Sum-rule bounds on the polarizability of H₃SiLi

H₃SiLi has Si–Li in that order along the threefold axis z, and one H in the yz plane. It has Si–H = 1.51 Å, Si–Li = 2.47 Å and ∠HSiLi = 116°. Ĥ is the Coulomb Hamiltonian of 8 electrons (12 more are frozen) in 8 orbitals: 5a₁² 2e⁴ 6a₁² of Hartree–Fock (RHF) in aug-cc-pVDZ, and the 4 virtual combinations spanning their coupled response to an electric field along z. Its rounded integrals define a finite-basis problem, not the continuum one. Energies are in Eh, with totals counted from E(RHF) = −298.100 Eh. The Fock levels are 5a₁ −0.644 (52% on Si), 2e −0.410 (60% on H), 6a₁ −0.281 (66% on Si), v₁ 0.041 (86% on Li), v₂ 0.218 and v₃ 0.294. Percentages are uncertified weights of orbitals on sets of like atoms and, below, of vectors in excitations i → a of the RHF determinant (only the largest are listed).

ψ is the lowest of 924 ¹A′ states (in Cs). An excited state n, at ω above it, has strength s = |⟨n|Z|ψ⟩|², where Z sums the electrons' coordinates. Bound α_zz = 2Σs/ω in atomic units, from the sums m_k = Σsωᵏ, which are expectation values in ψ, and a sharp floor under ω. Bounds are rounded outwards. Widths are taken from the printed bounds; other table entries, intermediate steps and diagnostics use unrounded values.

Z takes ψ into 923 excited ¹A′ states, as 42% 6a₁ → v₁, 35% 2e → v₂ and 15% 6a₁ → v₃. The lowest (92% 6a₁ → v₁) has ω ≥ Δ = 0.142. Both ψ and Δ come from an untimed diagonalization, and are then verified. The sums are m₀ = 9.31219, m₁ = 2.83302, m₂ = 1.11544 and m₃ = 0.505079. Putting every ω at Δ gives Unsöld's α_zz ≤ 2m₀/Δ = 18.624/0.142 ≈ 132. The mean is a₁ = m₁/m₀ = 0.30423, so by convexity α_zz ≥ 18.624/0.30423 ≈ 61.2. With the variance b₁² = m₂/m₀ − a₁² ≈ 0.027228, the worst case is a 2×2 matrix with elements a₁, b₁ and a* that has one level at Δ. That needs a* = 0.142 + 0.027228/(0.30423 − 0.142) ≈ 0.3098, so α_zz ≤ 18.624/(0.30423 − 0.027228/0.3098) ≈ 86.1. From m₃ the true element is a₂ ≈ 0.3494, and 18.624/(0.30423 − 0.027228/0.3494) ≈ 82.2 is a lower bound again. In general the sums through m_2k fix k Lanczos steps, and α_zz = 2m₀/(a₁ − b₁²/(a₂ − b₂²/…)). As the derivatives of 1/ω alternate in sign, this is too low when cut off after a_k (Gauss), and too high when closed by the a* that puts a pole at Δ (Radau):
k | a_k | b_k | a* | α_zz ≥ | ≤ | width/middle
1 | 0.3042 | 0.1650 | 0.3098 | 61.2 | 86.1 | 34%
2 | 0.3494 | 0.1738 | 0.9053 | 82.2 | 85.5 | 3.9%
3 | 1.090 | 0.3815 | 0.9318 | 84.81 | 85.30 | 0.58%
4 | 1.224 | 0.4766 | 0.9187 | 85.16 | 85.28 | 0.14%
5 | 1.509 | 0.5678 | 0.6884 | 85.222 | 85.256 | 0.040%
6 | 1.683 | 0.6306 | 0.5419 | 85.232 | 85.244 | 0.014%

The 6 steps take 7 ms. At k = 2, Gauss puts the rounded strengths 5.288 at 0.160 and 4.024 at 0.493, and Radau 4.618 at 0.142, 4.644 at 0.458 and 0.051 at 0.959. The uncertified spectrum's main lines are 4.61 at 0.142 (92% 6a₁ → v₁), 1.59 at 0.444 (33% 6a₁² → v₁²) and 2.48 at 0.460 (32% 2e → v₂). Radau's pole at Δ gives 76% of its bound, and the real level 76% of α_zz. The upper side has 5.4% of the unrounded slack. The oscillator strengths sum to 2m₁ = 5.67, against 8 active electrons.

For comparison, coupled Hartree–Fock with all electrons and all of aug-cc-pVDZ gives α_zz = 67.5 (uncertified). At a frequency ν < 0.142, 2/ω becomes 1/(ω − ν) + 1/(ω + ν). At k = 6, the ν² coefficient of α_zz lies in [3288.4, 3294.0], and α_zz(ν) in:
ν | k = 1 | k = 2 | k = 6
0.043 | [62.4, 93.0] | [87.5, 92.2] | [91.905, 91.930]
0.085 | [66.4, 124.0] | [108, 123] | [121.75, 121.91]
0.13 | [74.8, 433.0] | [210, 424] | [408, 420]

Changing Si–Li from 2.47 Å, with new orbitals:
Si–Li | Δ | m₀ | a₁ | b₁ | α_zz at k = 1 | at k = 6
2.10 Å | 0.159 | 8.226 | 0.3288 | 0.148 | [50.0, 65.1] | [64.3446, 64.3512]
2.90 Å | 0.115 | 11.02 | 0.2615 | 0.179 | [84.2, 133.2] | [131.591, 131.627]
3.30 Å | 0.091 | 13.07 | 0.2173 | 0.182 | [120, 212] | [208.04, 208.19]

So α_zz rises at each step from 2.10 Å to 3.30 Å.